Moment hierarchy for the transverse-field Ising ferromagnet on the rhombus-decorated body-centred cubic lattice, h = 2.5

Spins 1/2 with Pauli matrices X, Y, Z sit on the infinite body-centred cubic lattice with every bond replaced by two paths of two bonds. Its 3D cell has nine sites (A, B1 to B8), and B1(0,0,−1) is B1 shifted by (0,0,−1) cells. Each cell's 16 bonds are equivalent, with J = −1: A–B1, A–B1(0,0,−1), A–B2, A–B2(0,0,−1), A–B3, A–B3(1,0,0), A–B4, A–B4(−1,−1,−1), A–B5, A–B5(0,−1,0), A–B6, A–B6(0,−1,0), A–B7, A–B7(1,0,0), A–B8, A–B8(1,1,1).
H = Σ J ZᵢZⱼ − h Σ Xᵢ counts each bond once, with h = 2.5. Bound the ground-state energy per site, e.

Bounds and proved ranges are rounded outwards (lower ends down, upper ends up). Gaps and percentages come from the printed numbers.

Let z be the mean of ⟨ZZ⟩ over the bonds and x(A), x(B) those of ⟨X⟩ over each letter's sites. Then e = −(16/9)z − (5/18)x(A) − (20/9)x(B). Squares give a first bound. Products are symmetrized, so that anticommuting strings cancel, and a string outside H is bounded by ±1.
Call A site 0 and B1, B2, B3, B4, B5, B6, B7, B8, B1(0,0,−1), B2(0,0,−1), B3(1,0,0), B5(0,−1,0), B6(0,−1,0), B7(1,0,0), B4(−1,−1,−1), B8(1,1,1) sites 1 to 16, with T₁ = Z₀Z₁+Z₀Z₂+Z₀Z₃+Z₀Z₄+Z₀Z₅+Z₀Z₆+Z₀Z₇+Z₀Z₈+Z₀Z₉+Z₀Z₁₀+Z₀Z₁₁+Z₀Z₁₂+Z₀Z₁₃+Z₀Z₁₄+Z₀Z₁₅+Z₀Z₁₆ and T₂ = X₀. For V = −1.23 + 0.04 T₁ + T₂,
  0 ≤ V² = 1.5129 − 0.0984 T₁ − 2.46 T₂ + 0.0016 T₁² + 0.08 T₁T₂ + T₂².
On average T₁ = 16z, T₂ = x(A), T₁² ≤ 256, T₁T₂ = 0 and T₂² = 1, so −1.5744 z − 2.46 x(A) ≥ −2.9225.
Call B1 site 0 and A, A(0,0,1) sites 1 to 2, with T₁ = Z₀Z₁+Z₀Z₂ and T₂ = X₀. For V = −1.23 + 0.36 T₁ + T₂,
  0 ≤ V² = 1.5129 − 0.8856 T₁ − 2.46 T₂ + 0.1296 T₁² + 0.72 T₁T₂ + T₂².
On average T₁ = 2z, T₂ = x(B), T₁² ≤ 4, T₁T₂ = 0 and T₂² = 1, so −1.7712 z − 2.46 x(B) ≥ −3.0313.
Multiplying by 0.1129 and 0.9033 and adding gives e ≥ −3.06813 + R, with the remainder R = −0.00011 z − 0.00005 x(A) − 0.00011 x(B) (rounded away from zero). Since z ≤ 1, x(A) ≤ 1 and x(B) ≤ 1, R ≥ −0.00027. So e ≥ −3.0684.

Any state bounds e from above. These repeat a unit along the given cell vectors, perhaps with commuting or disjoint gates on top, so that interval arithmetic can evaluate them on the infinite lattice.
optimized unit | repeated by | e ≤
nine unentangled spins | (1,0,0) (0,1,0) (0,0,1) | −2.8803
nine spins with 16 commuting gates exp(−iθSᶻSᶻ), one a bond, in local axes | (1,0,0) (0,1,0) (0,0,1) | −2.8834
one 14-site and one 13-site cluster | (1,1,3) (1,0,0) (0,1,0) | −2.8820
one 14-site and one 13-site cluster joined by three 4-site gates | (1,1,3) (1,0,0) (0,1,0) | −2.8827

The matrix ⟨P†Q⟩ over any list of operators is positive semidefinite in every state. A ground state averaged over symmetries keeps its energy, so entries can be equated under translations and 96 point operations, and many vanish or coincide by spin symmetries and time reversal. Optimizing over the remaining entries, or moments, is a semidefinite program, whose dual certificate is verified in interval arithmetic. Lists are centred on A and B1, with 1 included, and reach is the sum of an operator's sites' distances from the centre, in bonds. For example, with A, B1, B2, B3 as sites 0 to 3, the matrix's real part includes
P \ Q | Z₀ | Z₁ | Z₂ | Z₃ | iY₀
Z₀ | 1 | z | z | z | x(A)
Z₁ | z | 1 | ⟨Z₁Z₂⟩ | ⟨Z₁Z₃⟩ | 0
Z₂ | z | ⟨Z₁Z₂⟩ | 1 | ⟨Z₂Z₃⟩ | 0
Z₃ | z | ⟨Z₁Z₃⟩ | ⟨Z₂Z₃⟩ | 1 | 0
iY₀ | x(A) | 0 | 0 | 0 | 1

rung | operators added (how many at each centre) | moments | e ≥ | relative gap to −2.8834 | uncertified z, x(A), x(B) | seconds
1 | X, Y, Z to reach 1 (51+9); H's own bond strings to reach 1 (16+2) | 37 | −2.9369 | 1.9% | 0.57, 0.44, 0.81 | <0.1
2 | X, Y, Z to reach 2 (75+96); H's own bond strings to reach 3 (32+32) | 178 | −2.9054 | 0.76% | 0.58, 0.37, 0.80 | 0.1
3 | other Pauli strings on bonds to reach 3 (256+256) | 953 | −2.8877 | 0.15% | 0.58, 0.30, 0.80 | 2
4 | X, Y, Z to reach 3 (411+138); H's own bond strings to reach 5 (144+60) | 1506 | −2.8865 | 0.11% | 0.58, 0.29, 0.80 | 14

Starting from rung 3's −2.8877, each group of operators is either dropped or extended by one shell, and the extensions' gains were used to choose rung 4:
operators | e ≥ if dropped | next reach (how many) | moments | e ≥ if extended
X, Y, Z | −2.8932 | 3 (411+138) | 1276 | −2.8866
H's own bond strings | −2.8886 | 5 (144+60) | 1151 | −2.8877
other Pauli strings on bonds | −2.9054 | not run | – | –
Dropping other Pauli strings on bonds costs most, 0.0177 or 412% of that rung's gap. Of the extensions that were run, that of X, Y, Z gains most, 0.0011 or 26% of that rung's gap.

Rung 4 raises the −3.0684 worked out above to −2.8865, with a separate certificate that isn't printed. So −2.8865 ≤ e ≤ −2.8834, which is 0.0031 to 0.0062 below the unentangled state's −2.8803. Quantum Monte Carlo on 576 sites at temperature 1/10 gives an uncertified −2.8839 ± 0.0005. Minimizing and maximizing a mean under rung 3 and e ≤ −2.8834 bounds it too.
symmetry-averaged mean | rung 4, uncertified | best trial state | proved range
z | 0.582 | 0.588 | 0.526 to 0.628
x(A) | 0.290 | 0.269 | 0.204 to 0.393
x(B) | 0.797 | 0.794 | 0.762 to 0.834
ZZ on A–A(1,0,0) (2 steps) | 0.906 | not run | 0.826 to 0.957
ZZ on A–B1(1,0,0) (3 steps) | 0.573 | not run | 0.507 to 0.626
ZZ on A–B1(−1,0,0) (3 steps) | 0.573 | not run | 0.510 to 0.626
ZZ on A–A(1,1,0) (4 steps) | 0.906 | not run | not run
ZZ on A–A(1,−1,0) (4 steps) | 0.906 | not run | not run

At other values of h, rung 3 and a state with commuting gates, its repeating unit and angles chosen afresh for each row, give these bounds, beside the rung's uncertified means:
h | e ≥ | e ≤ | relative gap | z | x(A) | x(B) | ZZ on A–A(1,0,0)
1 | −1.9917 | −1.9915 | 0.010% | 0.89 | 0.07 | 0.45 | 0.99
1.5 | −2.2327 | −2.2322 | 0.022% | 0.79 | 0.12 | 0.60 | 0.98
2 | −2.5364 | −2.5348 | 0.063% | 0.69 | 0.20 | 0.72 | 0.96
3 | −3.2774 | −3.2677 | 0.30% | 0.47 | 0.43 | 0.86 | 0.80
3.5 | −3.6993 | −3.6820 | 0.47% | 0.36 | 0.58 | 0.91 | 0.62
4.5 | −4.6193 | −4.5996 | 0.43% | 0.18 | 0.83 | 0.97 | 0.22